Partition function of an Ising spin glass on a sawtooth ring of 9 triangles

Spins σ = ±1 on sites a to r have H = −ΣJσσ′ over 27 bonds.
J = 1: ab, aq, ar, bc, cd, de, eg, fg, gh, gi, hi, ij, ik, jk, kl, km, lm, mn, no, oq, pq, qr
J = −1: ac, ce, ef, mo, op
Bound ln Z at kT = 1.

Bounds are rounded outwards (lower ones down, upper ones up), and the gaps between them come from the printed numbers.

As a trial state, keep only the tree ab, aq, ar, cd, ce, eg, fg, gh, gi, ij, ik, km, lm, mn, no, op, oq. Correlations multiply along it, with t = tanh(1) = 0.7616, so the other bonds' J⟨σσ⟩ are: ac via qonmkige, t⁹; bc via aqonmkige, −t¹⁰; de via c, −t²; ef via g, −t²; hi via g, t²; jk via i, t²; kl via m, t²; mo via n, −t²; pq via o, −t²; qr via a, t². Gibbs–Bogoliubov adds (t⁹ − t¹⁰)/T to 18 ln 2 + 17 ln cosh(1), so ln Z ≥ 19.871. Retuning the tree's correlations gives 21.479, with op moving most, to −0.46.

If a random tree contains each bond with probability ρ, then H is the mean of tree models with couplings J/ρ, and convexity bounds ln Z from above. With the two trees
ac, aq, bc, ce, de, fg, gh, hi, ik, jk, kl, lm, mn, no, op, oq, qr
ab, ar, bc, cd, ce, ef, eg, gh, gi, ij, jk, kl, km, mo, no, oq, pq
equally likely, ln Z ≤ 18 ln 2 + 10 ln cosh(2) + 7 ln cosh(1) ≤ 28.764. Over all 118,098 spanning trees, ρ is the effective resistance: 16/27 on ac, aq, ce, eg, gi, ik, km, mo, oq; 35/54 on ab, ar, bc, cd, de, ef, fg, gh, hi, ij, jk, kl, lm, mn, no, op, pq, qr. That gives 28.394.

Any n sites can hold Σρ ≤ n − 1, and within that limit the best ρ evens out |J|/ρ. The densest part is the whole graph, with Σ|J| = 27 for 17 tree bonds. So ln Z ≤ 18 ln 2 + 17 ln cosh(27/17) ≤ 28.389, whatever the signs.

Splitting Z by the relative signs of some spins merges them into one, which feels the sum of their fields. Each line bounds one branch's ln Z with its own best ρ, after any constant ΣJσσ′/T among the merged spins.
a = b: field q + r; 1 + 17 ln 2 + 16 ln cosh(3/2) ≤ 26.4706
a = −b: field −2c + q + r; −1 + 17 ln 2 + ln cosh(2) + 15 ln cosh(8/5) ≤ 26.3106
a = b = r: field 2q; 2 + 16 ln 2 + ln cosh(2) + 14 ln cosh(3/2) ≤ 26.3916
a = b = −r: field 0; 16 ln 2 + 14 ln cosh(3/2) ≤ 23.0666
a = −b = r: field −2c + 2q; 16 ln 2 + 2 ln cosh(2) + 13 ln cosh(21/13) ≤ 26.2335
a = −b = −r: field −2c; −2 + 16 ln 2 + ln cosh(2) + 14 ln cosh(3/2) ≤ 22.3916
a = b = r = q: field o + p; 4 + 15 ln 2 + 14 ln cosh(3/2) ≤ 26.374
a = b = r = −q: field −o − p; 15 ln 2 + 14 ln cosh(3/2) ≤ 22.374
a = b = −r = q: field o + p; 15 ln 2 + 14 ln cosh(3/2) ≤ 22.374
a = b = −r = −q: field −o − p; 15 ln 2 + 14 ln cosh(3/2) ≤ 22.374
a = −b = r = q: field −2c + o + p; 2 + 15 ln 2 + ln cosh(2) + 13 ln cosh(21/13) ≤ 26.216
a = −b = r = −q: field −2c − o − p; −2 + 15 ln 2 + ln cosh(2) + 13 ln cosh(21/13) ≤ 22.216
a = −b = −r = q: field −2c + o + p; −2 + 15 ln 2 + ln cosh(2) + 13 ln cosh(21/13) ≤ 22.216
a = −b = −r = −q: field −2c − o − p; −2 + 15 ln 2 + ln cosh(2) + 13 ln cosh(21/13) ≤ 22.216
The table sums Z over these branches and those of further splits, giving each its own retuned tree for the lower bound. The spins are picked greedily for the upper bound, in an untimed search. Gaps are relative to ln Z − 18 ln 2, which by enumeration is 10.258.
spins merged | ln Z ≥ | ln Z ≤ | gap | time
ab | 21.743 | 27.087 | 52% | 0.2 s
abr | 21.760 | 27.038 | 51% | 0.3 s
abrq | 21.759 | 27.045 | 52% | 0.5 s
abrqp | 22.000 | 25.921 | 38% | 0.8 s
abrqpc | 22.010 | 26.053 | 39% | 2 s
abrqpcd | 22.244 | 24.929 | 26% | 3 s
abrqpcde | 22.281 | 25.062 | 27% | 5 s

Of nine rings of 3 bonds, abc, cde, efg, mno and opq are frustrated. Enumeration gives the levels −17 (×242), −13 (×3330), −9 (×18216), −5 (×51528), … and ln Z = 22.735. Bethe's choice ρ = 1 gives 24.189. At other temperatures, without branching, ln Z is bounded as follows.
T | tree ≥ | exact | reweighted ≤
4 | 13.03 | 13.30 | 13.79
2 | 14.87 | 15.58 | 17.36
1/2 | 37.60 | 39.49 | 54.73
1/4 | 71.46 | 73.49 | 108.70